A lower bound from overlapping impurity models for a 12-site piece of the square lattice in the Hubbard model

The sites, with one orbital each, lie on a square grid:

 1   2   3
 4   5   6
 7   8   9  10
        11  12

The 16 nearest-neighbour bonds are 1–2–3, 4–5–6, 7–8–9–10, 11–12, 1–4, 2–5, 3–6, 4–7, 5–8, 6–9, 9–11 and 10–12. The Hamiltonian is H = −t Σ hᵢⱼ + U Σ nᵢ↑nᵢ↓, where hᵢⱼ = Σσ (c†ᵢσ cⱼσ + h.c.) hops along a bond. Here t = 1 and U = 6, so energies are in units of t.

We bound E₀, the lowest energy of this finite lattice model with eight electrons, by writing H as small impurity models plus free electrons.

Bounds are rounded outwards (lower ones down, upper ones up). Gaps and their percentages come from the printed numbers.

The one-electron levels are ±2.912, ±2.078, ±1.414, ±1.096 and 0 (four times), so eight free electrons close a shell below a gap of 1.096. The best determinant found, which breaks spin symmetry with |n↑ − n↓| up to 0.84, gives −8.369 and a Lanczos vector of spin 0 over 245,025 determinants gives E₀ ≤ −10.546. The difference, 2.177, serves as the correlation energy.

Let P be the spin-summed density matrix of free electrons at a temperature τ. For τ = 0.7, the best of seven tried for single sites, the chemical potential is −0.90 and the occupations, each rounded from its full value, are 1.89, 1.68, 1.35, 1.14, 0.43 (×4), 0.11, 0.07, 0.03 and 0.01. In P, site i is tied to just one other orbital, its bath fᵢ ∝ Σ Pᵢⱼcⱼ over j ≠ i. Since 6n↑n↓ = 3(n − 1)² + 3(n − 1), we take from H, for each site, the two-orbital piece 3(nᵢ − 1)² − vΣσ(c†ᵢσfᵢσ + h.c.) + a(nᵢ − 1) + b(Σσ f†ᵢσfᵢσ − 1), with fᵢ normalized. What remains has no interaction, and the lowest energies of all the parts add up to a lower bound, although the fᵢ overlap. A piece's lowest energy is taken over all electron numbers. Below, fᵢ is row i of 100P, rounded and without its smallest entries, for the first of the equivalent sites; v, a and b are tuned; and the slack is the piece's mean in the symmetry-averaged trial state less its bound.

sites | fᵢ ∝ | v | a | b | energy ≥ | slack
1 | 39c₂ + 39c₄ + 13c₅ + 6c₃ − 6c₆ + 6c₇ − 6c₈ − 6c₉ + 2c₁₂ | 0.44 | 2.93 | 0.22 | −0.5383 | 0.147
2, 4 | 39c₁ + 39c₃ + 33c₅ + 13c₄ + 13c₆ − 6c₇ − 6c₉ − 2c₁₀ − 2c₁₁ | 0.65 | 2.78 | 0.34 | −0.7710 | 0.142
3, 7 | 39c₂ + 39c₆ + 13c₅ − 7c₇ + 6c₁ − 6c₄ − 6c₈ + 5c₉ − 2c₁₀ − 2c₁₁ − 2c₁₂ | 0.57 | 2.89 | 0.28 | −0.6995 | 0.114
5 | 33c₂ + 33c₄ + 33c₆ + 33c₈ + 13c₁ + 13c₃ + 13c₇ + 10c₉ − 4c₁₀ − 4c₁₁ − 4c₁₂ | 0.7 | 2.73 | 0.18 | −0.8859 | 0.140
6, 8 | 39c₃ + 35c₉ + 33c₅ + 13c₂ + 11c₈ − 6c₁ − 6c₇ + 5c₁₀ + 5c₁₁ − 4c₁₂ | 0.61 | 2.8 | 0.31 | −0.7233 | 0.152
9 | 37c₁₀ + 37c₁₁ + 35c₆ + 35c₈ + 16c₁₂ + 10c₅ − 6c₁ − 6c₂ − 6c₄ + 5c₃ + 5c₇ | 0.69 | 2.73 | 0.37 | −0.8107 | 0.145
10, 11 | 41c₁₂ + 37c₉ + 19c₁₁ + 5c₆ + 5c₈ − 4c₅ − 2c₂ − 2c₃ − 2c₄ − 2c₇ | 0.44 | 3.01 | 0.22 | −0.5674 | 0.066
12 | 41c₁₀ + 41c₁₁ + 16c₉ − 4c₅ − 4c₆ − 4c₈ + 2c₁ − 2c₃ − 2c₇ | 0.49 | 2.91 | 0.24 | −0.5955 | 0.139

The 12 pieces add up to at least −8.3528. H's one-body matrix less theirs has eigenvalues e = −4.4386, −3.9140, −3.3156, −3.3136, −3.3120, −3.3113, −3.3093, −3.2957, −2.9152, −2.8481, −2.1825 and −1.4141, and the remainder is Σ e(n − 1) over those orbitals, plus (U/2)(8 − 12) = −12. With 8 electrons Σ e(n − 1) is at least 7.606, so E₀ ≥ −12 + 7.606 − 8.3528 = −12.7468. The 12 pieces' slacks add up to 1.519, which is 69% of the 2.2008 between this and the upper bound. The pieces take so much hopping that the gap at the Fermi level shrinks from 1.096 to almost nothing in the remainder.

With P unrounded, τ sets how far the baths reach. A piece can also be a bond with its baths (orthogonalized to it and each other), any one-body terms and tuned shares of U. Each bound is found and verified in about 0.3 s for sites and 0.8 s for bonds, and gaps are shares of the correlation energy.

τ | neighbours' share of Σ Pᵢⱼ², i ≠ j | E₀ ≥ from 12 sites | gap | E₀ ≥ from 16 bonds | gap
0.1 | 69% | −13.063 | 116% | −12.010 | 67%
0.2 | 72% | −12.977 | 112% | −11.963 | 65%
0.3 | 77% | −12.866 | 107% | −11.883 | 61%
0.5 | 85% | −12.742 | 101% | −11.721 | 54%
0.7 | 90% | −12.715 | 100% | −11.608 | 49%
1 | 94% | −12.722 | 100% | −11.556 | 46%
2 | 98% | −12.792 | 103% | −11.711 | 54%

Without baths, the bounds and gaps are −15.002 (205%) for sites, −14.185 (167%) for bonds, −13.254 (124%) for triples and −11.891 (62%) for connected sets of four. At best, −11.556 ≤ E₀ ≤ −10.546. At other U, the best of those temperatures give:

U | best determinant | E₀ ≤ | τ | E₀ ≥ from sites | gap | τ | E₀ ≥ from bonds | gap
0.5 | −14.3212 | −14.3557 | 0.1 | −14.4159 | 174% | 0.1 | −14.3861 | 88%
1 | −13.642 | −13.777 | 0.1 | −14.003 | 167% | 0.1 | −13.891 | 84%
2 | −12.288 | −12.799 | 0.3 | −13.507 | 139% | 0.5 | −13.158 | 70%
4 | −9.805 | −11.414 | 0.5 | −13.008 | 99% | 1 | −12.156 | 46%
8 | −7.676 | −9.982 | 1 | −12.489 | 109% | 1 | −11.185 | 52%